CN¹²⁺ at a bond length of 1.5, lowest π state: a lower bound from the local energy, built term by term

An electron moves around two fixed nuclei on the z axis: A, of charge 7, at z = −0.75, and B, of charge 6, at z = 0.75. Its distances are a from A and b from B. E is the lowest level with angular momentum 1 about the z axis. In atomic units, without the constant Coulomb energy between A and B,
  H = −∇²/2 + V, with V = −7/a − 6/b.
A large variational calculation gives E ≈ −10.18032 (computed), and the continuum for this symmetry starts at 0. The task is to prove a lower bound without a basis set.

The configurations are |a − b| ≤ 1.5 ≤ a + b. Let c = (a² + b² − 2.25)/(2ab), the cosine of the angle between the directions to A and B. The lowest state is unique and has no nodes beyond those that its symmetry forces, so it is χ times a function of a and b, where χ = x + iy. As ∇²χ = 0, ∇²(χf) = χΔf, where Δf = ∇²f + 2∇χ·∇f/χ. Then
  |∇a|² = 1, |∇b|² = 1, ∇a·∇b = c, Δa = 4/a, Δb = 4/b.

The local energy of φ = χ exp(−S) is
  W = Hφ/φ = V + ΔS/2 − |∇S|²/2.
For any state ψ of this form, integration by parts gives ⟨ψ|H − W|ψ⟩ = ∫|∇ψ − ψ∇φ/φ|²/2 ≥ 0, so E ≥ inf W (Barta's inequality). Here S must be finite inside the region. It may have cusps, but no kink across a surface, which would add a delta function to W. W is concave in the coefficients of S, so optimizing them is a convex problem with one constraint for each configuration, and only a few constraints are active. Adding a multiple of f to S changes W at the rate Δf/2 − ∇S·∇f. It can raise the best bound by at most its coefficient times the sum of these rates, weighted by the active constraints' Lagrange multipliers. Limits are for ε → 0⁺. Where W diverges, the constraint is that its leading coefficient is not negative, and the rates are those of that coefficient. The rates use the printed coefficients. Multipliers and optimized values are only computed. The multipliers add up to 1, apart from those where W diverges, and negligible ones are left out. “Proved” means that W ≥ the bound, with its denominators cleared, was verified rigorously for all configurations by Bernstein subdivision. Proved bounds are rounded down, and the gaps and their percentages come from the bounds and E as printed.

Start with S = αa + βb, for which
  W = (2α − 7)/a + 2(β − 3)/b − α²/2 − β²/2 − αβc.
With β = 3 and α = 3.5, E ≥ −21.2 is proved, which leaves a gap of 11 to the computed E.
At the optimum, the active constraints are:
  (1) a = 1, b = 2.5 (on the axis, on the side of A): W = −α²/2 − αβ − β²/2 + 2α + 4β/5 − 47/5, multiplier 1
  (2) a = 1.5 + ε, b = ε (at B): εW → 2β − 6, multiplier 2.9
  (3) a = ε, b = 1.5 + ε (at A): εW → 2α − 7, multiplier 2.3
Constraint (1) lies on a = b − 1.5, where
  W = 2(β − 3)/b − (α + β)²/2 + 2(2α − 7)/(2b − 3).

Each new term comes from a scan of simple ones, with constants sized from the variational wave function. Every candidate in turn is added, with all the coefficients roughly optimized, and one is picked by how much of the gap it closes, with a penalty for a long Δf. The other candidates shown are sampled afterwards, favouring those that gain, but leaving out any that beat it or nearly tie. Pairs of the candidates shown are tried too, though some may be skipped. A pair is kept only if it looks clearly better than those tried that include the term picked and have no tiny coefficient. The search also tries dropping a term that it added earlier, or changing any constant in it. These tries are reported only when they are adopted.

Round 1. About 25 candidates are tried for a term γf, including these:
  f = (a − b)⁵, Δf = 20(a − b)⁴/a − 20(a − b)⁴/b + 40(1 − c)(a − b)³.
  f = (a − b)²/(2 + (a − b)²), Δf = (18 − 67a² + 134ab − 67b² − 4a⁴ + 16a³b − 24a²b² + 16ab³ − 4b⁴)/(ab(2 + a² − 2ab + b²)³).
  f = (a − b)², Δf = 20 − 8a/b − 8b/a − 4c.
One more from the sample is left out, because its weighted sum of rates is unreliable.
With all the coefficients optimized again:
  f | rates at (1), (2), (3) | weighted sum | best γ | bound
  (a − b)⁵ | 30.4, −50.6, 50.6 | 0.04 | no gain (meaning under about 1% of what is left to gain)
  (a − b)²/(2 + (a − b)²) | −0.40, −0.66, −0.66 | −3.8 | −3.1 | −12.2
  (a − b)² | −3.6, −6, −6 | −35 | −0.48 | −10.7
Keep (a − b)², so that S = αa + βb + γ(a − b)².
With γ = −0.48, β = 1.63 and α = 2.46, E ≥ −10.69 is proved, which leaves a gap of 0.51.
At the optimum, the active constraints are:
  (1) a = 0.54, b = 1.53 (on the side of A): multiplier 0.93
  (2) a = 1.76, b = 0.33 (on the side of B): multiplier 0.07

Round 2. About 25 candidates are tried for a term δf, including these:
  f = (a − b)⁵.
  f = a/(a + b), Δf = 4/(a(a + b)) − 2(3 + c)/(a + b)² − 4a/(b(a + b)²) + 4a(1 + c)/(a + b)³.
  f = ab/(1 + ab), Δf = −(9 − 20a² − 9ab − 20b² − 4a³b − 4ab³)/(4ab(1 + ab)³).
  f = ln(0.3 + a), Δf = 4/(a(0.3 + a)) − 1/(0.3 + a)².
  f = ln(1 + a + b), Δf = 4/(a(1 + a + b)) + 4/(b(1 + a + b)) − 2(1 + c)/(1 + a + b)².
  f = ln(2.5 + a − b), Δf = 4/(a(2.5 + a − b)) − 4/(b(2.5 + a − b)) + 2(c − 1)/(2.5 + a − b)².
With all the coefficients optimized again:
  f | rates at (1), (2) | weighted sum | best δ | bound
  (a − b)⁵ | −13, −86 | −18 | −0.015 | −10.50
  a/(a + b) | −0.068, −0.77 | −0.12 | −0.25 | −10.67
  ab/(1 + ab) | −0.39, 0.48 | −0.33 | −0.38 | −10.66
  ln(0.3 + a) | −0.55, −1.3 | −0.60 | −0.16 | −10.61
  ln(1 + a + b) | −0.14, −0.28 | −0.15 | −0.74 | −10.59
  ln(2.5 + a − b) | −0.14, −1.2 | −0.21 | −1.5 | −10.46
Keep ln(2.5 + a − b), so that S = αa + βb + γ(a − b)² + δ ln(2.5 + a − b).
With δ = −1.5, γ = −0.642, β = 0.88 and α = 3.14, E ≥ −10.47 is proved, which leaves a gap of 0.29.
At the optimum, the active constraints are:
  (1) a = 0.615, b = 1.466 (on the side of A): multiplier 0.83
  (2) a = 1.64, b = 0.44 (on the side of B): multiplier 0.09
  (3) a = 0.29, b = 1.79 (on the axis, on the side of A): multiplier 0.08

Round 3. About 20 candidates are tried for a term ηf, including these:
  f = (a − b)⁵.
  f = ln(1 + a + b).
  f = ab/(1 + ab).
  f = ab/(5 + a + b), Δf = 4a/(b(5 + a + b)) + 4b/(a(5 + a + b)) + 2c/(5 + a + b) − 2a(3 + c)/(5 + a + b)² − 2b(3 + c)/(5 + a + b)² + 4ab(1 + c)/(5 + a + b)³.
With all the coefficients optimized again:
  f | rates at (1), (2), (3) | weighted sum | best η | bound
  (a − b)⁵ | −11.3, −5.59, 146 | 1.8 | 0.0072 | −10.444
  ln(1 + a + b) | −0.13, −0.16, −0.22 | −0.14 | −0.77 | −10.357
  ab/(1 + ab) | −0.41, −0.060, 1.1 | −0.26 | −0.081 | −10.443
  ab/(5 + a + b) | −0.043, 0.21, 0.67 | 0.037 | 1.9 | −10.390
Keep ln(1 + a + b), so that S = αa + βb + γ(a − b)² + δ ln(2.5 + a − b) + η ln(1 + a + b).
With η = −0.77, δ = −1.4, γ = −0.624, β = 1.185 and α = 3.34, E ≥ −10.364 is proved, which leaves a gap of 0.18.
At the optimum, the active constraints are:
  (1) a = 0.71, b = 1.56 (on the side of A): multiplier 0.6
  (2) a = 0.33, b = 1.17 (between A and B, on the side of A): multiplier 0.15
  (3) a = 0.42, b = 1.92 (on the axis, on the side of A): multiplier 0.13
  (4) a = 1.74, b = 0.54 (on the side of B): multiplier 0.12
Constraint (2) lies on a = 0.75 + 0.5ℓ, b = 0.75 − 0.5ℓ for some ℓ, where
  W = 4γ + 4(10α + 4η − 35)/(5(3 + 2ℓ)) + 16γℓ/(3 + 2ℓ) + 8δ/((3 + 2ℓ)(2.5 + ℓ)) + 8(5β + 2η − 15)/(5(3 − 2ℓ)) − 16γℓ/(3 − 2ℓ) − 8δ/((3 − 2ℓ)(2.5 + ℓ)) − 2δ/(2.5 + ℓ)² − (α − β + 4γℓ + 2δ/(2.5 + ℓ))²/2.

Round 4. About 18 candidates are tried for a term ζf, including these:
  f = ln(1.8 + a − b), Δf = 4/(a(1.8 + a − b)) − 4/(b(1.8 + a − b)) + 2(c − 1)/(1.8 + a − b)².
  f = (a − b)²/(1 + (a − b)²), Δf = (9 − 47a² + 94ab − 47b² − 4a⁴ + 16a³b − 24a²b² + 16ab³ − 4b⁴)/(2ab(1 + a² − 2ab + b²)³).
  f = b²/(1 + b²), Δf = 2(5 + b²)/(1 + b²)³.
  f = b²/(2 + b²), Δf = 4(10 + b²)/(2 + b²)³.
  f = ab/(2 + a + b), Δf = 4a/(b(2 + a + b)) + 4b/(a(2 + a + b)) + 2c/(2 + a + b) − 2a(3 + c)/(2 + a + b)² − 2b(3 + c)/(2 + a + b)² + 4ab(1 + c)/(2 + a + b)³.
  f = (a − b)⁵.
With all the coefficients optimized again:
  f | rates at (1), (2), (3), (4) | weighted sum | best ζ | bound
  ln(1.8 + a − b) | −1.0, −3.0, 12, −0.67 | 0.43 | 0.49 | −10.260
  (a − b)²/(1 + (a − b)²) | −0.18, −0.45, −1.1, −0.95 | −0.43 | −0.22 | −10.275
  b²/(1 + b²) | −0.284, 1.55, −0.626, 0.173 | 0.0015 | no gain
  b²/(2 + b²) | −0.276, 1.65, −0.816, 0.260 | 0.0070 | no gain
  ab/(2 + a + b) | −0.326, 1.04, 0.137, −0.0879 | −0.032 | no gain
  (a − b)⁵ | −9.1, −26, 94, −4.4 | 2.3 | 0.0071 | −10.343
Keep ln(1.8 + a − b), so that S = αa + βb + γ(a − b)² + δ ln(2.5 + a − b) + η ln(1 + a + b) + ζ ln(1.8 + a − b).
With ζ = 0.5, η = −0.79, δ = −4.4, γ = −0.83, β = 0.213 and α = 4.292, E ≥ −10.263 is proved, which leaves a gap of 0.083.
At the optimum, the active constraints are:
  (1) a = 0.797, b = 1.495 (on the side of A): multiplier 0.75
  (2) a = 0.49, b = 1.8 (on the side of A): multiplier 0.16
  (3) a = 1.25, b = 0.25 (between A and B, on the side of B): multiplier 0.06
  (4) a = 0.095, b = 1.405 (between A and B, on the side of A): multiplier 0.03

Round 5. About 17 candidates are tried for a term κf, including these:
  f = (a − b)⁵.
  f = (a − b)²/(1 + (a − b)²).
  f = ln(2 + a), Δf = 4/(a(2 + a)) − 1/(2 + a)².
  f = a/(a + b).
With all the coefficients optimized again:
  f | rates at (1), (2), (3), (4) | weighted sum | best κ | bound
  (a − b)⁵ | −5.8, 16, 22, 110 | 2.8 | 0.014 | −10.228
  (a − b)²/(1 + (a − b)²) | 0.18, −0.85, −2.8, −5.6 | −0.34 | −0.14 | −10.234
  ln(2 + a) | −0.394, −0.0000225, 0.875, 8.47 | 0.011 | no gain
  a/(a + b) | −0.29, 0.056, −3.3, 11 | −0.077 | no gain
Keep (a − b)⁵, so that S = αa + βb + γ(a − b)² + δ ln(2.5 + a − b) + η ln(1 + a + b) + ζ ln(1.8 + a − b) + κ(a − b)⁵.
With κ = 0.014, ζ = 0.46, η = −0.79, δ = −5.3, γ = −0.907, β = −0.232 and α = 4.726, E ≥ −10.23 is proved, which leaves a gap of 0.050.
At the optimum, the active constraints are:
  (1) a = 0.83, b = 1.45 (on the side of A): multiplier 0.48
  (2) a = 0.5, b = 1.8 (on the side of A): multiplier 0.32
  (3) a = 0.44, b = 1.06 (between A and B, on the side of A): multiplier 0.14
  (4) a = 1.69, b = 0.66 (on the side of B): multiplier 0.03
  (5) a = 1.9, b = 0.4 (on the axis, on the side of B): multiplier 0.02
  (6) a = 0.1, b = 1.4 (between A and B, on the side of A): multiplier 0.01
Constraint (5) lies on a = 1.5 + b, where
  W = (528β − 1584γ − 132δ − 160ζ − 13365κ − 1584)/(264b) + (528α + 1584γ + 132δ + 160ζ + 13365κ − 1848)/(132(3 + 2b)) + 4η/((3 + 2b)(2.5 + 2b)) + 2η/(b(2.5 + 2b)) − 2η/(2.5 + 2b)² − (α + β + 2η/(2.5 + 2b))²/2.

Round 6. About 16 candidates are tried for a term νf, including these:
  f = (a − b)²/(0.3 + (a − b)²), Δf = 15(27 − 330a² + 660ab − 330b² − 40a⁴ + 160a³b − 240a²b² + 160ab³ − 40b⁴)/(ab(3 + 10a² − 20ab + 10b²)³).
  f = b²/(5 + b²), Δf = 10(25 + b²)/(5 + b²)³.
  f = ab/(1 + a + b), Δf = 4a/(b(1 + a + b)) + 4b/(a(1 + a + b)) + 2c/(1 + a + b) − 2a(3 + c)/(1 + a + b)² − 2b(3 + c)/(1 + a + b)² + 4ab(1 + c)/(1 + a + b)³.
  f = ln(2 + a).
One more from the sample is left out, because its weighted sum of rates is unreliable.
With all the coefficients optimized again:
  f | rates at (1), (2), (3), (4), (5), (6) | weighted sum | best ν | bound
  (a − b)²/(0.3 + (a − b)²) | −0.60, −0.49, −1.5, −0.75, −0.55, −3.2 | −0.72 | −0.016 | −10.217
  b²/(5 + b²) | −0.0642, −0.519, 1.24, 0.0555, 0.312, 1.29 | −0.0025 | no gain
  ab/(1 + a + b) | −0.45, −0.13, 0.79, −0.33, 0.31, 8.8 | −0.063 | no gain
  ln(2 + a) | −0.40, −0.028, 0.81, −0.42, −0.79, 7.9 | −0.037 | no gain
Keep (a − b)²/(0.3 + (a − b)²), so that S = αa + βb + γ(a − b)² + δ ln(2.5 + a − b) + η ln(1 + a + b) + ζ ln(1.8 + a − b) + κ(a − b)⁵ + ν(a − b)²/(0.3 + (a − b)²).
With ν = −0.017, κ = 0.0125, ζ = 0.4, η = −0.79, δ = −4.83, γ = −0.871, β = −0.068 and α = 4.559, E ≥ −10.219 is proved, which leaves a gap of 0.039.

In all, S = 4.559a − 0.068b − 0.871(a − b)² − 4.83 ln(2.5 + a − b) − 0.79 ln(1 + a + b) + 0.4 ln(1.8 + a − b) + 0.0125(a − b)⁵ − 0.017(a − b)²/(0.3 + (a − b)²)
gives E ≥ −10.219. The gap is 0.35% of the first one, and 0.38% of the binding energy. Optimized, all the terms give −10.217, and leaving out one that was added earlier would give:
  without (a − b)²: −10.50
  without ln(2.5 + a − b): −10.322
  without ln(1 + a + b): −10.319
  without ln(1.8 + a − b): −10.307
  without (a − b)⁵: −10.239